Barta's bound for the Heisenberg model on an 11-site fragment of the simple cubic lattice

For 11 spins 1/2, H = Σ Sᵢ·Sⱼ over 16 bonds: 1–2, 1–3, 1–5, 2–4, 2–6, 3–4, 3–8, 4–9, 5–6, 5–8, 6–7, 6–9, 6–11, 7–10, 8–9, 9–10. Bound the lowest energy E with total Sᶻ = 1/2, and the step from E to the lowest energy with Sᶻ = 3/2.

Bounds are rounded outwards (lower ones down, upper ones up) unless marked “about”. Errors and the step's range come from the printed bounds.

Rotating the sublattice {1,4,6,8,10} by π about z (Marshall) makes every exchange element −1/2, so E ≥ min Hψ/ψ for any ψ > 0 on the 462 configurations with 5 spins down. By Lieb–Mattis the ground state has spin (6 − 5)/2 = 1/2, so E is its energy. If a counts antiparallel bonds, ψ = 1 has Hψ/ψ = 4 − a. As a is at most 16 and averages 16×2×5×6/(11×10) = 96/11, −12 ≤ E ≤ −4.727.

Take ψ = tᵃ with t = 1.28. Exchanging an antiparallel bond's spins adds −½t^(the change in a) to the diagonal energy. The worst configuration at each a:
a | configurations | down spins of the worst | Hψ/ψ
16 | 1 | {1,4,6,8,10} | −4 − ½(t⁻² + 9t⁻⁴ + 3t⁻⁵ + 2t⁻⁶ + t⁻⁷) ≥ −6.735
15 | 1 | {2,3,5,7,9} | −3.5 − ½(t⁻² + t⁻³ + 10t⁻⁴ + 3t⁻⁵) ≥ −6.343
14 | 2 | {1,4,6,7,8} | −3 − ½(t² + t⁻² + 3t⁻³ + 9t⁻⁴) ≥ −6.517
13 | 5 | {2,3,5,9,10} | −2.5 − ½(t² + t⁻¹ + 2t⁻² + 2t⁻³ + 7t⁻⁴) ≥ −6.101
12 | 19 | {2,3,5,6,10} | −2 − ½(t + 4 + t⁻¹ + 5t⁻² + t⁻⁴) ≥ −6.743
11 | 38 | {2,3,6,7,9} | −1.5 − ½(t⁴ + t² + 2 + t⁻¹ + 4t⁻² + t⁻³ + t⁻⁴) ≥ −6.698
10 | 83 | {2,3,5,6,7} | −1 − ½(t⁵ + 2t² + 2 + 4t⁻² + t⁻⁴) ≥ −6.764
9 | 95 | {1,4,8,9,10} | −0.5 − ½(t⁷ + t² + 2 + 4t⁻² + t⁻⁴) ≥ −6.541
8 | 103 | {2,4,5,6,9} | −½(t⁴ + t³ + 3t² + t + 2) ≥ −6.489
7 | 75 | {2,4,6,7,9} | 0.5 − ½(3t⁴ + t³ + t² + 2) ≥ −6.395
6 | 29 | {1,2,5,6,7} | 1 − ½(t⁵ + 3t⁴ + 2t²) ≥ −6.383
5 | 10 | {3,4,8,9,10} | 1.5 − ½(t⁷ + 3t⁴ + t²) ≥ −6.161
4 | 1 | {6,7,9,10,11} | 2 − ½(2t⁴ + 2t³) ≥ −2.782
So E ≥ −6.764. Raising t worsens the row a = 10, and lowering it a = 12. Numerically, those values of a hold 16% and 21% of the true state's weight.

For comparison, H is the sum of the stars of 2, 3 and 5 bonds around {1,4,6,8,10}, with the minima −(2 + 2)/4, −(3 + 2)/4 and −(5 + 2)/4, so E ≥ −1 − 3×1.25 − 1.75 = −6.5.

The eigenvector certifies −6.07301 ≤ E ≤ −6.07300. Barta's and Rayleigh's bounds, each optimized, with parameters counted after symmetry and errors relative to that upper end:
  tᵃ (1 parameter): −6.751 (11%) and −5.813 (4.3%)
  a factor per bond and site (19 parameters, 0.1 s): −6.415 (5.6%) and −5.989 (1.4%)
  + pairs at distance 2 (34 parameters, 0.2 s): −6.339 (4.4%) and −6.037 (0.59%)
  + all pairs (38 parameters, 0.1 s): −6.308 (3.9%) and −6.043 (0.49%)
Rayleigh's best t is about 1.362, and at its unrounded value Barta's bound is about −8.9.

With 4 spins down, such functions give [−5.529, −5.284]. So by them alone the step lies between −5.529 + 6.043 = 0.514 and −5.284 + 6.308 = 1.024. That sector's eigenvector certifies [−5.29962, −5.29961], and the two eigenvectors narrow the difference to [0.77338, 0.7734].